Casimir inequalities for a spin-½ Heisenberg strip with three sites, one square and one pendant spin per cell

Each cell n ∈ ℤ has spins aₙ, bₙ and cₙ of length ½ (ħ = 1), and

H = Σₙ [aₙ·bₙ + aₙ·bₙ₊₁ + bₙ·aₙ₊₁ + bₙ·cₙ].

Bound the ground-state energy per cell, e, in exact rationals by adding angular momenta.

Bounds and percentage ranges are rounded outwards (lower ends down, upper ends up), but a fraction's decimal after ≈ is rounded to the nearest. The gap and percentages come from the printed bounds.

Averaged over n, let x = ⟨aₙ·bₙ⟩, y = ⟨aₙ·bₙ₊₁ + bₙ·aₙ₊₁⟩/2 and z = ⟨bₙ·cₙ⟩, so that e = x + 2y + z. A block here is two groups of spins, with one coupling inside each and one between them. The pairs in a group of total length A add up to [A(A + 1) − Σs(s + 1)]/2, and groups of lengths A ≥ B have a scalar product in [−B(A + 1), AB]. A block's lowest level, averaged over its images under the lattice's symmetries, is a linear inequality on the means, and a linear program combines these.

Single bonds give x ≥ −3/4, y ≥ −3/4 and z ≥ −3/4, so e ≥ −3/4 − 3/2 − 3/4 = −3.

Blocks of three spins:
- b₁·(a₁ + c₁) ≥ −½×(1 + 1), so x + z ≥ −1 (the last optimum had −3/2).
- b₂·(a₁ + a₃) ≥ −½×(1 + 1), so y ≥ −1/2 (was −3/4).
Then e = (x + z) + 2y ≥ −1 − 1 = −2. An optimal point is x = −1/2, y = −1/2, z = −1/2.

Blocks of four spins:
- b₂·(a₁ + a₂ + a₃) ≥ −½×(3/2 + 1), so x + 2y ≥ −5/4 (was −3/2).
- b₁·(a₁ + c₁ + a₂) ≥ −½×(3/2 + 1), so x + y + z ≥ −5/4 (was −3/2).
- b₂·(a₁ + c₂ + a₃) ≥ −½×(3/2 + 1), so 2y + z ≥ −5/4 (was −3/2).
Then e = (1/3)(x + 2y) + (2/3)(x + y + z) + (1/3)(2y + z) ≥ −5/12 − 5/6 − 5/12 = −5/3 ≈ −1.6667. An optimal point is x = −5/12, y = −5/12, z = −5/12.

Blocks of five spins:
- b₂·(a₁ + a₂ + c₂ + a₃) ≥ −½×(2 + 1), so x + 2y + z ≥ −3/2 (was −5/3).
Then e = (x + 2y + z) ≥ −3/2 = −1.5. An optimal point is x = −1/4, y = −1/4, z = −3/4. Such blocks of six gain nothing in x, y and z alone.

All two-group blocks of up to six among nine consecutive spins (ordered a₁, b₁, c₁, a₂, …), with 18 unknowns, stay at −3/2.

From above, take products of blocks in which two groups at full length are coupled to their least total spin. The projection theorem gives the moments, and a bond between blocks has their product. Periods of 1, 2 and 3 cells were searched.
- Single spins, repeated every cell: point a₁, c₁ up and b₁ down. Then x = −1/4, y = −1/4 and z = −1/4, so e ≤ −1.
- Pairs: nothing lower was found.
- Up to five spins, repeated every two cells: couple a₁ + c₁ + a₂ (spin 3/2) with b₁ + b₂ (spin 1) to total spin ½, pointing up, so that, for example, ⟨a₁·b₁⟩ = −5/12, ⟨aᶻ₁⟩ = 5/18 and ⟨bᶻ₁⟩ = −1/6; point c₂ up. Then x = −5/12, y = (−2×5/12 − 2×5/108)/4 = −25/108 and z = (−5/12 − 1/12)/2 = −1/4, so e ≤ −61/54 ≈ −1.1296.

Numerically, locally translation-invariant density matrices on 11 spins certify e ≥ −1.440 (1 s for the best cluster tried), and a matrix-product state of bond dimension 32 certifies e ≤ −1.425 (1 s). The gap between the rational bounds −3/2 and −61/54 is 0.370, about 26% of |e| ≈ 1.425. By the numerical bounds, the rational lower bound's own error is 16 to 21% of that gap.

The matrix-product state has x = −0.348, y = −0.323 and z = −0.431 (uncertified).

With coupling J on the z bonds, e = x + 2y + Jz. The inequalities above give:

J | optimal x, y, z | e ≥
0 to 1 | −3/4, −1/4, −1/4 | −5/4 − (1/4)J
1 to 4 | −1/4, −1/4, −3/4 | −3/4 − (3/4)J